Barta bounds for the 3pσ level of OB¹²⁺ at R = 0.8

An electron in ℝ³ has H = −½Δ − 8/r_A − 5/r_B in atomic units, with A and B fixed 0.8 apart. With ξ = (r_A+r_B)/0.8 and η = (r_B−r_A)/0.8, 3pσ is f(ξ)g(η), where f has one node and g has one node. We enclose its energy E without any integral.

Bounds are rounded outwards (lower ones down, upper ones up). Gaps come from the printed bounds.

For E = −(25/8)p², 2r_Ar_B(H−E) acts on fg as the sum of
X = −(ξ²−1)∂² − 2ξ∂ + p²(ξ²−1) − 10.4ξ and Y = −(1−η²)∂² + 2η∂ + p²(1−η²) − 2.4η.
X's second eigenvalue α and Y's second β grow with p and cancel at 3pσ, so α + β ≥ 0 at some p proves E ≥ −(25/8)p². Barta's inequality, applied between the nodes, keeps them within the ranges of Xf/f and Yg/g for trial functions with the right numbers of nodes. These ratios have poles unless Xf and Yg vanish at the nodes.

From below, take p = 1.725, t = (ξ−1)/(ξ+1) in [0,1), and f = (ξ+1)^(2.02) e^(−1.725ξ)h(t). Then Xf/f has the term (3.45×3.02 − 10.4)ξ ≥ 0.019, and the rest is −8.989 − 4.0804t − [t(1−t)²h″ + (1 − 4.86t − 3.04t²)h′]/h. Put h = (t−0.189)exp(∫v dt) with v ≈ 0.1091, which makes Xf vanish at 0.189. That makes the rest
−3.8071 − 0.1267t + 0.1373t² − 0.0119t³,
whose turning and end values are −3.8071 at t = 0, −3.8376 at 0.49 and −3.8084 at 1. Adding the ξ term's 0.019, α ≥ −3.819.
Put g = (η−0.6)exp(∫v dη) with v = ℓ + (η−0.6)(0.64), where ℓ = 0.9375 has the least degree that makes Yg vanish at 0.6. Then Yg/g = 2.9756 − 2.4η − 2.9756η² − (1−η²)(0.9464 + 0.7085η + 0.4096η²) + 2η(0.5535 + 0.64η) − (−1.845 − 1.875η − 1.28η²), the last bracket coming from differentiating the factor (η−0.6). That is
3.8743 − 0.1265η + 0.1211η² + 0.7085η³ + 0.4096η⁴,
whose turning and end values are 3.8230 at η = −1, 3.9095 at −0.38, 3.8600 at 0.18 and 4.9870 at 1. So β ≥ 3.823, α + β ≥ 0.004, and E ≥ −(25/8)(1.725)² ≥ −9.30. Here and below, coefficients are shown rounded, but each step and value uses the exact ones.

From above, take p = 1.705, and f = (ξ+1)^(2.049) e^(−1.705ξ)h(t). Then Xf/f has the term (3.41×3.049 − 10.4)ξ ≤ −0.00291, and the rest is −9.0361 − 4.1984t − [t(1−t)²h″ + (1 − 4.722t − 3.098t²)h′]/h. Put h = (t−0.1935)exp(∫v dt) with v ≈ 0.1180, which makes Xf vanish at 0.1935. That makes the rest
−3.9861 − 0.1308t + 0.1574t² − 0.0139t³,
whose turning and end values are −3.9861 at t = 0, −4.0144 at 0.44 and −3.9734 at 1. Adding the ξ term's −0.00291, α ≤ −3.976.
Put g = (η−0.538)exp(∫v dη) with v = ℓ + (η−0.538)(0.574), where ℓ ≈ 0.7572 has the least degree that makes Yg vanish at 0.538. Then Yg/g = 2.9070 − 2.4η − 2.9070η² − (1−η²)(0.7750 + 0.5147η + 0.3295η²) + 2η(0.4483 + 0.574η) − (−1.6667 − 1.5143η − 1.148η²)
= 3.7987 − 0.5037η − 0.1655η² + 0.5147η³ + 0.3295η⁴,
whose turning and end values are 3.9517 at η = −1, 3.9737 at −0.65, 3.5874 at 0.55 and 3.9737 at 1. So β ≤ 3.974, α + β ≤ −0.002, and E ≤ −(25/8)(1.705)² ≤ −9.084.

At p = 1.725, α's floor −3.819 becomes −5.58 with the node 0.189 at 0.179 and −4.29 with the node 0.189 at 0.199. At p = 1.725, β's floor 3.823 becomes 3.57 with the node 0.6 at 0.55, 3.47 with the node 0.6 at 0.65 and 1.77 without the coefficient 0.64. Without (ξ+1)^(2.02), Xf/f would fall like −6.95ξ and give no bound.

Tuning p, the nodes and the polynomials in the two exponents, of the listed degrees in t and η, gives these bounds on E. It starts from a fit to the finite-difference results below. The slack is how far the floors lie under α and β at the true p.
degrees | lower | upper | gap/(−E) | slack under α, β | time
1, 1 | −10.6 | −8.2 | 26% | 0.006, 1 | 90 ms
1, 2 | −9.26 | −9.09 | 1.9% | 0.006, 0.1 | 80 ms
2, 3 | −9.181 | −9.138 | 0.47% | 0.0005, 0.03 | 0.1 s
2, 4 | −9.1629 | −9.1537 | 0.10% | 0.0005, 0.005 | 90 ms
3, 5 | −9.1589 | −9.1577 | 0.013% | 2×10⁻⁶, 0.0008 | 90 ms
4, 7 | −9.158212 | −9.158191 | 0.00023% | <10⁻⁶, 1×10⁻⁵ | 0.1 s

Finite differences, uncertified, give E ≈ −9.15820 and α = −β ≈ −3.933, with f vanishing at t ≈ 0.192 and g vanishing at η ≈ 0.547.